A two-dimensional donor in a disc with a harmonic potential and a Robin wall: local-energy bounds

In effective atomic units, H = −½∇² − 1/r + 2r² acts in the 2D continuum region r < 1, with ∂ψ/∂r = 0.25ψ at r = 1. States go as e^(imφ). Bound E, the lowest level with m = −1, from both sides. Levels are counted within that sector.

Bounds are rounded outwards (lower ones down, upper ones up). Gaps come from the printed numbers.

Put r = x and write the radial function as r f(x). On 0 < x < 1,
  Hf = [−x f″ − 3f′ − (2 − 4x³)f]/(2x).
The boundary condition is f′(1) = −(3/4)f(1). If f > 0 inside, E lies between the extremes of the local energy e = Hf/f (Barta). For e to stay finite, f needs f′(0) = −(2/3)f(0) (the cusp).

For f = a₀ + a₁x + a₂x² that means 2a₀ + 3a₁ = 0 and 3a₀ + 7a₁ + 11a₂ = 0, so f = 33 − 22x + 5x². Then e = (2 − 5x + 66x² − 44x³ + 10x⁴)/(33 − 22x + 5x²), which is least near x = 0.03 and greatest at x = 1, so 0.05 ≤ E ≤ 1.8125.

Degree 3 allows:
  f = 39 − 26x − 5x² + 8x³,
  f′ = −26 − 10x + 24x²,
  f″ = −10 + 48x,
  2x·Hf = 92x − 110x² + 140x³ − 104x⁴ − 20x⁵ + 32x⁶,
  e = (46 − 55x + 70x² − 52x³ − 10x⁴ + 16x⁵)/(39 − 26x − 5x² + 8x³).
Expand both polynomials in x^j(1 − x)^(5 − j):
j | numerator | denominator | ratio
0 | 46 | 39 | 1.179
1 | 175 | 169 | 1.036
2 | 310 | 281 | 1.103
3 | 288 | 227 | 1.269
4 | 106 | 92 | 1.152
5 | 15 | 16 | 0.938
The denominators are positive, so f has no other zero and e is a weighted mean of the ratios. Rows 5 and 3, rounded outwards, prove 0.937 ≤ E ≤ 1.269. Subdivision sharpens that to 0.937 ≤ E ≤ 1.180, with e least at x = 1.

Degree 7 does better:
  f = 453 − 302x − 48x² + 49x³ + 81x⁴ − 52x⁵ + 3x⁶ + 4x⁷,
  f′ = −302 − 96x + 147x² + 324x³ − 260x⁴ + 18x⁵ + 28x⁶,
  f″ = −96 + 294x + 972x² − 1040x³ + 90x⁴ + 168x⁵,
  2x·Hf = 988x − 639x² − 230x³ + 450x⁴ − 232x⁵ − 62x⁶ + 316x⁷ − 208x⁸ + 12x⁹ + 16x¹⁰,
  e = (988 − 639x − 230x² + 450x³ − 232x⁴ − 62x⁵ + 316x⁶ − 208x⁷ + 12x⁸ + 16x⁹)/(906 − 604x − 96x² + 98x³ + 162x⁴ − 104x⁵ + 6x⁶ + 8x⁷).
Expand both polynomials in x^j(1 − x)^(9 − j):
j | numerator | denominator | ratio
0 | 988 | 906 | 1.09051
1 | 8253 | 7550 | 1.09311
2 | 30226 | 27688 | 1.09166
3 | 63940 | 58618 | 1.09079
4 | 86342 | 79066 | 1.09202
5 | 77236 | 70692 | 1.09257
6 | 45906 | 42090 | 1.09066
7 | 17644 | 16180 | 1.09048
8 | 4006 | 3666 | 1.09274
9 | 411 | 376 | 1.09309
Rows 7 and 1, rounded outwards, prove 1.09048 ≤ E ≤ 1.09312.

The next level in the sector is Δ ≈ 11.2 higher. Polynomials fitted to flatten e about a numerical solution's energy, checked exactly, give:
degree | lower | upper | gap/Δ | seconds
4 | 1.043 | 1.142 | 0.0088 | 0.007
6 | 1.0909 | 1.0930 | 1.9e-4 | 0.01
8 | 1.0919410 | 1.0919505 | 8.5e-7 | 0.02

At E ≈ 1.092 the eigenfunction's series begins 1 − 0.667x − 0.106x² + 0.111x³ + 0.167x⁴ − 0.0927x⁵, and f/453 begins 1 − 0.667x − 0.106x² + 0.108x³ + 0.179x⁴ − 0.115x⁵. The printed f of degree 7 has ⟨r⟩ ≈ 0.7411, against 0.7411 for the eigenfunction (both uncertified). Its bounds are 2.4e-4 Δ apart, while its mean energy agrees with E to 1e-8 Δ.

The sector's lowest level of H + g/r is concave in g, with slope ⟨1/r⟩. Local-energy bounds put it above 1.24118 at g = 0.1, above 0.94203 at g = −0.1 and below 1.09195 at g = 0. The two chords give 1.4923 ≤ ⟨1/r⟩ ≤ 1.4992.